Classical Heisenberg spins on the square lattice, with J₁, J₃, J₄, J₅ and J₆

The infinite square lattice consists of the integer points (x, y), with metric R² = x² + y². Each site has a classical unit vector S in three dimensions, and H = Σ J Sᵢ·Sⱼ, counting each pair once, with couplings labelled by symmetry class.

class | R² | example | pairs per site
1 | 1 | (0,0) to (1,0) | 2
3 | 4 | (0,0) to (2,0) | 2
4 | 5 | (0,0) to (2,1) | 4
5 | 8 | (0,0) to (2,2) | 2
6 | 9 | (0,0) to (3,0) | 2

Bound the ground-state energy per site, E₀, for (J₁, J₃, J₄, J₅, J₆) = (5, 1, −1, 1, −1), (−4, 1, 1, 1, 1), (6, 1, 1, 1, −1) and (3, 1, −3, −3, −1).

Decimal bounds are rounded outwards (lower ones down, upper ones up). The field that saturates the spins is rounded up, and gaps come from the printed bounds.

The Luttinger–Tisza method relaxes |S| = 1 on every site to ⟨|S|²⟩ = 1 on average. The energy is then a quadratic form in Fourier modes, so E₀ ≥ min λ(k), where λ is Λ = ½ Σ J e^(ik·r), summed over the separations r. Here k·r = ux + vy.
Λ = J₁(cos u + cos v) + J₃(cos 2u + cos 2v) + 2J₄(cos 2u cos v + cos u cos 2v) + 2J₅ cos 2u cos 2v + J₆(cos 3u + cos 3v)

Symmetric points of the zone give:
k₁ = (0°, 0°): 2J₁ + 2J₃ + 4J₄ + 2J₅ + 2J₆
k₂ = (180°, 0°): 2J₃ + 2J₅
k₃ = (180°, 180°): 2J₃ + 2J₅ − 2J₁ − 4J₄ − 2J₆

For (5, 1, −1, 1, −1), in terms of each class's mean C = ⟨Sᵢ·Sⱼ⟩, the energy per site is E = 10C₁ + 2C₃ − 4C₄ + 2C₅ − 2C₆ ≥ −20. A squared sum of the spins a, b, c, … of a cluster is never negative, and averaging it over the cluster's symmetry images constrains these means. Brackets give the classes of its pairs. Elaborate squares can do better than simple ones, but are listed only where they match the best bound from λ.
On the 5-site cluster a (0,−2), b (−1,0), c (1,0), d (2,0), e (0,1) [cd in class 1; be, ce in a further class 2, with R² = 2; bc in 3; ab, ac, de in 4; ad in 5; ae, bd in 6], ⟨|a − b + c + 2d − e|²⟩ = 8 + 4C₁ − 2C₃ − 4C₄ + 4C₅ − 6C₆, so L₁ = 4 + 2C₁ − C₃ − 2C₄ + 2C₅ − 3C₆ ≥ 0.
On the rectangle a (0,0), b (2,0), c (0,1), d (2,1) [ac, bd in 1; ab, cd in 3; ad, bc in 4], ⟨|a − b + c − d|²⟩ = 4 + 4C₁ − 4C₃ − 4C₄, so L₂ = 1 + C₁ − C₃ − C₄ ≥ 0.
On a (−1,−1), b (0,0), c (1,0), d (0,1) [bc, bd in 1; ab, cd in 2; ac, ad in 4], ⟨|b + c + d − a|²⟩ = 4 + 4C₁ − 4C₄, so L₃ = 1 + C₁ − C₄ ≥ 0.
On a (0,0), b (2,0), c (0,1), d (2,1), e (0,2), f (2,2) [ac, bd, ce, df in 1; ab, ae, bf, cd, ef in 3; ad, bc, cf, de in 4; af, be in 5], ⟨|a + b + c + d + e + f|²⟩ = 6 + 8C₁ + 10C₃ + 8C₄ + 4C₅, so L₄ = 3 + 4C₁ + 5C₃ + 4C₄ + 2C₅ ≥ 0.
On (0,0), (1,0), (2,0) [ab, bc in 1; ac in 3], L₅ = ⟨|a + b + c|²⟩ = 3 + 4C₁ + 2C₃ ≥ 0. So E + 61/6 = (2/3)L₁ + (2/3)L₂ + (10/3)L₃ + (1/3)L₄ + (5/6)L₅ ≥ 0.
In floating point, λ = 8, 4, 0 at the symmetric points. The least found is −8.9504, at k = (135.7°, 120°). A grid of N steps along each reciprocal period misses at most B(2π/N)²/8, where B sums bounds on Λ's second derivatives in those phases. With B = 72, the grids N = 8, 64, 8192 (refined only where needed, in interval arithmetic) have the least λ = −8.4853, −8.9433, −8.9504, and so prove E₀ ≥ −14.1, −9.031, −8.9505.
Coplanar spins at azimuth k·r on the site at r, with k = (120°, 135.7°), all at polar angle 90° (as whenever none is given), have C = (−0.607846, −0.237784, 0.172815, −0.012216, 0.840360) and E ≤ −8.9504. So −8.9505 ≤ E₀ ≤ −8.9504. Relative to the size of the upper bound, the gaps were 123% (bonds), 14% (squares) and 0.0011% (Luttinger–Tisza, all from the grid and rounding). The lower bound used only ⟨|S|²⟩ = 1, so it holds for every mode. The uniform mode has eigenvalue 8, so at magnetization M, E ≥ −8.9505 + 16.9505M², and a field h ≥ 33.91, which adds −hM, saturates the spins.

For (−4, 1, 1, 1, 1), E = −8C₁ + 2C₃ + 4C₄ + 2C₅ + 2C₆ ≥ −18.
On the sites of L₁, ⟨|a + b − c + 2d + e|²⟩ = 8 − 4C₁ − 2C₃ + 4C₄ + 4C₅ + 6C₆, so L₆ = 4 − 2C₁ − C₃ + 2C₄ + 2C₅ + 3C₆ ≥ 0.
On the sites of L₄, ⟨|a + b − c − d + e + f|²⟩ = 6 − 8C₁ + 10C₃ − 8C₄ + 4C₅, so L₇ = 3 − 4C₁ + 5C₃ − 4C₄ + 2C₅ ≥ 0.
On the sites of L₃, ⟨|a − b + c + d|²⟩ = 4 − 4C₁ + 4C₄, so L₈ = 1 − C₁ + C₄ ≥ 0.
On the square a (0,0), b (2,0), c (0,2), d (2,2) [ab, ac, bd, cd in 3; ad, bc in 5], ⟨|a + b + c + d|²⟩ = 4 + 8C₃ + 4C₅, so L₉ = 1 + 2C₃ + C₅ ≥ 0.
On the sites of L₅, L₁₀ = ⟨|a − b + c|²⟩ = 3 − 4C₁ + 2C₃ ≥ 0. So E + 79/9 = (2/3)L₆ + (2/9)L₇ + (32/9)L₈ + (2/9)L₉ + (5/9)L₁₀ ≥ 0.
Here λ = 2, 4, 6 at the symmetric points. The least found is −7.7593, at k = (60°, 48.2°). With B = 70, the grids N = 8, 64, 8192 have the least λ = −7.0711, −7.7576, −7.75926, and so prove E₀ ≥ −12.5, −7.842, −7.7593.
Coplanar spins with k = (60°, 48.2°) have C = (0.58327, −0.30573, −0.19450, 0.05573, −0.90756) and E ≤ −7.7592. So −7.7593 ≤ E₀ ≤ −7.7592. The gaps were 132% (bonds), 13% (squares) and 0.0013% (Luttinger–Tisza, all from the grid and rounding).

For (6, 1, 1, 1, −1), E = 12C₁ + 2C₃ + 4C₄ + 2C₅ − 2C₆ ≥ −22.
On the sites of L₅, ⟨|a + 2b + c|²⟩ = 6 + 8C₁ + 2C₃, so L₁₁ = 3 + 4C₁ + C₃ ≥ 0.
On a (−1,0), b (0,0), c (2,0), d (1,1) [ab in 1; bd, cd in 2; bc in 3; ad in 4; ac in 6], L₁₂ = ⟨|2a + b − c + d|²⟩ = 7 + 4C₁ − 2C₃ + 4C₄ − 4C₆ ≥ 0.
On the parallelogram a (0,−1), b (0,0), c (2,0), d (2,1) [ab, cd in 1; bc in 3; ac, bd in 4; ad in 5], ⟨|a + b + c + d|²⟩ = 4 + 4C₁ + 2C₃ + 4C₄ + 2C₅, so L₁₃ = 2 + 2C₁ + C₃ + 2C₄ + C₅ ≥ 0.
On a (−1,0), b (1,0), c (2,0), d (0,1), e (0,2) [bc, de in 1; ad, bd in 2; ab in 3; ae, be, cd in 4; ce in 5; ac in 6], L₁₄ = ⟨|b + c + d + e − a|²⟩ = 5 + 4C₁ − 2C₃ + 2C₄ + 2C₅ − 2C₆ ≥ 0. So E + 45/4 = (1/4)L₄ + (7/4)L₁₁ + (1/4)L₁₂ + (1/2)L₁₃ + (1/2)L₁₄ ≥ 0.
Here λ = 18, 4, −10 at the symmetric points. A numerical search suggests the line k = (q, q). Along it, with t = cos q, λ = 8t⁴ − 4t² + 14t, which is least at t = −0.8683. The least found is −10.6245, at k = (150.3°, 150.3°). With B = 74, the grids N = 8, 64, 8192 have the least λ = −10.3640, −10.6184, −10.6245, and so prove E₀ ≥ −16.1, −10.708, −10.6246.
Coplanar spins with k = (150.3°, 150.3°) have C = (−0.86863, 0.50904, −0.44217, 0.25912, −0.01571) and E ≤ −10.6245. So −10.6246 ≤ E₀ ≤ −10.6245. The gaps were 107% (bonds), 5.9% (squares) and 0.00094% (Luttinger–Tisza, all from the grid and rounding).

For (3, 1, −3, −3, −1), E = 6C₁ + 2C₃ − 12C₄ − 6C₅ − 2C₆ ≥ −28.
On the sites of L₄, ⟨|b + d + f − a − c − e|²⟩ = 6 + 8C₁ − 2C₃ − 8C₄ − 4C₅, so L₁₅ = 3 + 4C₁ − C₃ − 4C₄ − 2C₅ ≥ 0.
On a (0,0), b (2,0), c (0,1), d (2,2) [ac in 1; ab, bd in 3; bc, cd in 4; ad in 5], L₁₆ = ⟨|b + 2d − a − c|²⟩ = 7 + 2C₁ + 2C₃ − 6C₄ − 4C₅ ≥ 0.
On a (−1,0), b (0,0), c (2,0), d (1,2) [ab in 1; bc in 3; bd, cd in 4; ad in 5; ac in 6], L₁₇ = ⟨|b + 2c − a − d|²⟩ = 7 − 2C₁ + 4C₃ − 6C₄ + 2C₅ − 4C₆ ≥ 0.
On a (−2,0), b (0,0), c (1,0), d (0,2) [bc in 1; ab, bd in 3; cd in 4; ad in 5; ac in 6], L₁₈ = ⟨|2a + b − c − d|²⟩ = 7 − 2C₁ + 2C₃ + 2C₄ − 4C₅ − 4C₆ ≥ 0. So E + 40/3 = (4/3)L₁₅ + (5/6)L₁₆ + (1/3)L₁₇ + (1/6)L₁₈ ≥ 0.
Here λ = −12, −4, 4 at the symmetric points. A numerical search suggests the line k = (q, q). Along it, with t = cos q, λ = −24t⁴ − 32t³ + 28t² + 24t − 8, which is least at t = −0.3131. The least found is −12.0180, at k = (108.2°, 108.2°). With B = 140, the grids N = 8, 64, 8192 have the least λ = −12, −12, −12.01796, and so prove E₀ ≥ −22.8, −12.17, −12.0180.
Coplanar spins with k = (108.2°, 108.2°) have C = (−0.31233, −0.80489, 0.25140, 0.64785, 0.81513) and E ≤ −12.0179. So −12.0180 ≤ E₀ ≤ −12.0179. The gaps were 133% (bonds), 11% (squares) and 0.00083% (Luttinger–Tisza, all from the grid and rounding).